Casimir bounds for Fe₆V as a sulfide-bridged trigonal prism with one end capped

Site 1 is V³⁺ (s = 1); sites 2, 3, 4 are Fe³⁺ (s = 5/2); sites 5, 6, 7 are Fe²⁺ (s = 2). H = Σ J Sᵢ·Sⱼ over 12 bonds (model values, cm⁻¹):
J = 200 on 1–2, 1–3, 1–4, 2–3, 2–4, 3–4
J = 150 on 2–5, 3–6, 4–7
J = 50 on 5–6, 5–7, 6–7
Bound E₀, the lowest of its 81,000 energies, by splitting H into solvable pieces.

Bounds are rounded outwards (lower ones down, upper ones up). Gaps, the slack and its shares come from the printed numbers.

If H is a sum of pieces, E₀ is at least the sum of their lowest eigenvalues. S(A) sums the spins on the sites A, so S(A)² = Σ s(s+1) + 2Σ Sᵢ·Sⱼ. Two such spins of sizes a and b, coupled to c (written a ⊗ b → c), have S(A)·S(B) = [c(c+1) − a(a+1) − b(b+1)]/2. Images are under the 6 symmetries generated by (3 4)(6 7) and (2 3)(5 6).

Minimizing each bond, E₀ ≥ −3×200×1×(5/2 + 1) − 3×200×(5/2)×(5/2 + 1) − 3×150×2×(5/2 + 1) − 3×50×2×(2 + 1) = −11400. That would need S₂·S(1,3,4,5) = −3.5 − 2×8.75 − 7 = −28, below its minimum −22.5.

A star is a site with some of its neighbours. A linear program shares the couplings among stars:
  100 S₂·S(1,3,4,5) ≥ −100×(5/2)×(8 + 1) = −2250; likewise S₃·S(1,2,4,6) and S₄·S(1,2,3,7)
  100 S₁·S(2,3,4) ≥ −100×1×(15/2 + 1) = −850
  25 S₅·S(2,6) ≥ −25×2×(9/2 + 1) = −275; likewise S₅·S(2,7), S₆·S(3,5), S₆·S(3,7), S₇·S(4,5) and S₇·S(4,6)
Pairs in several pieces get their full J: 2×100 = 200 on 1–2, 2–3; 100 + 2×25 = 150 on 2–5; 2×25 = 50 on 5–6 (and pairs equivalent by symmetry). So E₀ ≥ −3×2250 − 850 − 6×275 = −9250. No weights do better: ⟨Sᵢ·Sⱼ⟩ = −17/6 on 1–2, 1–3, 1–4; −19/3 on 2–3, 2–4, 3–4; −7 on 2–5, 3–6, 4–7; −4 on 5–6, 5–7, 6–7 obeys all such inequalities at this energy. But it makes S(1,2,3,4)² = 28.25 + 2×(−3×17/6 − 3×19/3) = −26.75, below its minimum 0.75.

Adding triangles and tetrahedra:
  100 S(1,2,3,4)² ≥ 100×(1/2)×(3/2) = 75
  25 S(5,6,7)² ≥ 0
  150 S₂·S₅ ≥ −150×2×(5/2 + 1) = −1050; likewise S₃·S₆ and S₄·S₇
Subtract the squares' s(s+1) terms, 100×2 + 300×8.75 + 75×6 = 3275. So E₀ ≥ 75 − 3×1050 − 3275 = −6350. Bicliques such as S(1,2)·S(3,4) gain nothing.

S(A)², S(B)² and S(A)·S(B) commute, so mixed pieces are solvable too, bonded or not:
  24 S(1…7)² ≥ 24×(1/2)×(3/2) = 18
  33 S₂·S(1,3,4,5) + 8.25 S(1,3,4,5)² is least at 5/2 ⊗ 5 → 5/2: 33×(−15) + 8.25×30 = −247.5 [3 images]
  −9 S₅·S(3,4,6,7) + 10 S(3,4,6,7)² is least at 2 ⊗ 0 → 2: −9×0 + 10×0 = 0 [3 images]
  −64.5 S₅·S(1,3,4) + 21.5 S(1,3,4)² is least at 2 ⊗ 3 → 5: −64.5×6 + 21.5×12 = −129 [3 images]
  −11 S₅·S(3,4) + 3.25 S(3,4)² is least at 2 ⊗ 3 → 5: −11×6 + 3.25×12 = −27 [3 images]
  29 S₂·S₅ ≥ −29×2×(5/2 + 1) = −203; likewise S₃·S₆ and S₄·S₇
Pairs in several pieces get their full J: 48 + 2×43 + 33 + 2×16.5 = 200 on 1–2; 48 + 16.5 − 64.5 = 0 on 1–5; 48 + 43 + 2×33 + 20 + 16.5 + 6.5 = 200 on 2–3; 48 + 33 + 29 + 2×20 = 150 on 2–5; 48 + 20 + 16.5 − 9 − 11 − 64.5 = 0 on 2–6; 48 + 20 − 2×9 = 50 on 5–6 (and pairs equivalent by symmetry). Subtract the squares' s(s+1) terms, 113.25×2 + 330×8.75 + 156.75×6 = 4054.5. So E₀ ≥ 18 − 3×247.5 − 3×129 − 3×27 − 3×203 − 4054.5 = −5856.

Any state's mean energy bounds E₀ from above. A collinear state with 3, 4, 5 down frustrates 1–2, 3–4, 6–7 and gives −2×1250 − 3×750 − 2×500 − 2×200 + 200 + 500 + 1250 = −4200. In a coupled state Sᵢ acts as gᵢS(A) (projection theorem), with g = 1 at first. Joining A to B adds the energy K times the product S(A)·S(B), where K = Σ J gᵢgⱼ over the bonds between them:
  Align S(1,7) to 3: g = 1/3 for s = 1 and 2/3 for s = 2.
  Align S(3,5) to 9/2: g = 4/9 for s = 2 and 5/9 for s = 5/2.
  S(3,5) with S₆, 9/2 ⊗ 2 → 5/2: product (8.75 − 24.75 − 6)/2 = −11, K = 150×(5/9) + 50×(4/9) = 950/9, energy −10450/9; g scales by (24.75 − 11)/8.75 = 11/7 and −4/7.
  S₂ with S(3,5,6), 5/2 ⊗ 5/2 → 1: product (2 − 8.75 − 8.75)/2 = −7.75, K = 200×(55/63) + 150×(44/63) = 17600/63, energy −136400/63; g scales by 1/2 and 1/2.
  S(1,7) with S(2,3,5,6), 3 ⊗ 1 → 4: product (20 − 12 − 2)/2 = 3, K = 200×(1/3)×(1/2) + 200×(1/3)×(55/126) + 50×(22/63)×(2/3) + 50×(−2/7)×(2/3) = 12200/189, energy 12200/63; g scales by (12 + 3)/20 = 3/4 and 1/4.
  S(1,2,3,5,6,7) with S₄, 4 ⊗ 5/2 → 3/2: product (3.75 − 20 − 8.75)/2 = −12.5, K = 200×(1/4) + 200×(1/8) + 200×(55/504) + 150×(1/2) = 10825/63, energy −270625/126.
So E₀ ≤ −10450/9 − 136400/63 + 12200/63 − 270625/126 = −73925/14, with S = 3/2.

method | certified E₀ | relative gap to −5607.0
12 bonds | ≥ −11400.0 | 103%
+ 49 stars | ≥ −9250.0 | 65%
+ 6 triangles and tetrahedra | ≥ −6350.0 | 13%
+ 6 bicliques | ≥ −6350.0 | 13%
16 pieces as above | ≥ −5856.0 | 4.4%
best mixed pieces found (<0.1 s) | ≥ −5850.8 | 4.3%
SDP, ⟨O†O⟩ ≥ 0 for O linear in the spins (6 moments, <0.1 s) | ≥ −6518.4 | 16%
SDP, O quadratic (56 moments, <0.1 s) | ≥ −5704.8 | 1.7%
collinear | ≤ −4200.0 | 25%
coupled | ≤ −5280.3 | 5.8%
diagonalization (blocks ≤ 1197, 2 s) | −5607.1 to −5607.0 | 0

Uncertified ⟨Sᵢ·Sⱼ⟩, averaged over images, in one of the degenerate ground states (coupled state in brackets): −0.66 (−0.73) on 1–2, −3.41 (−3.23) on 2–3, −6.29 (−5.92) on 2–5, −2.26 (−1.59) on 5–6. The last split's slack, −5607 + 5856 = 249, divides among its pieces by how far their means in that state (from unrounded correlations) exceed their minima:
piece | mean | minimum | share with images
−9 S₅·S(3,4,6,7) + 10 S(3,4,6,7)² | 23 | 0 | 28%
−64.5 S₅·S(1,3,4) + 21.5 S(1,3,4)² | −108 | −129 | 25%
29 S₂·S₅ | −182.4 | −203 | 25%
−11 S₅·S(3,4) + 3.25 S(3,4)² | −17.5 | −27 | 11%
33 S₂·S(1,3,4,5) + 8.25 S(1,3,4,5)² | −238.5 | −247.5 | 11%
24 S(1…7)² | 18 | 18 | 0%

Diagonalization finds S = 1/2 for the ground state, not the coupled state's 3/2. It puts other total spins, led by 3/2, above −5507.7, so at least 99.3 cm⁻¹ higher.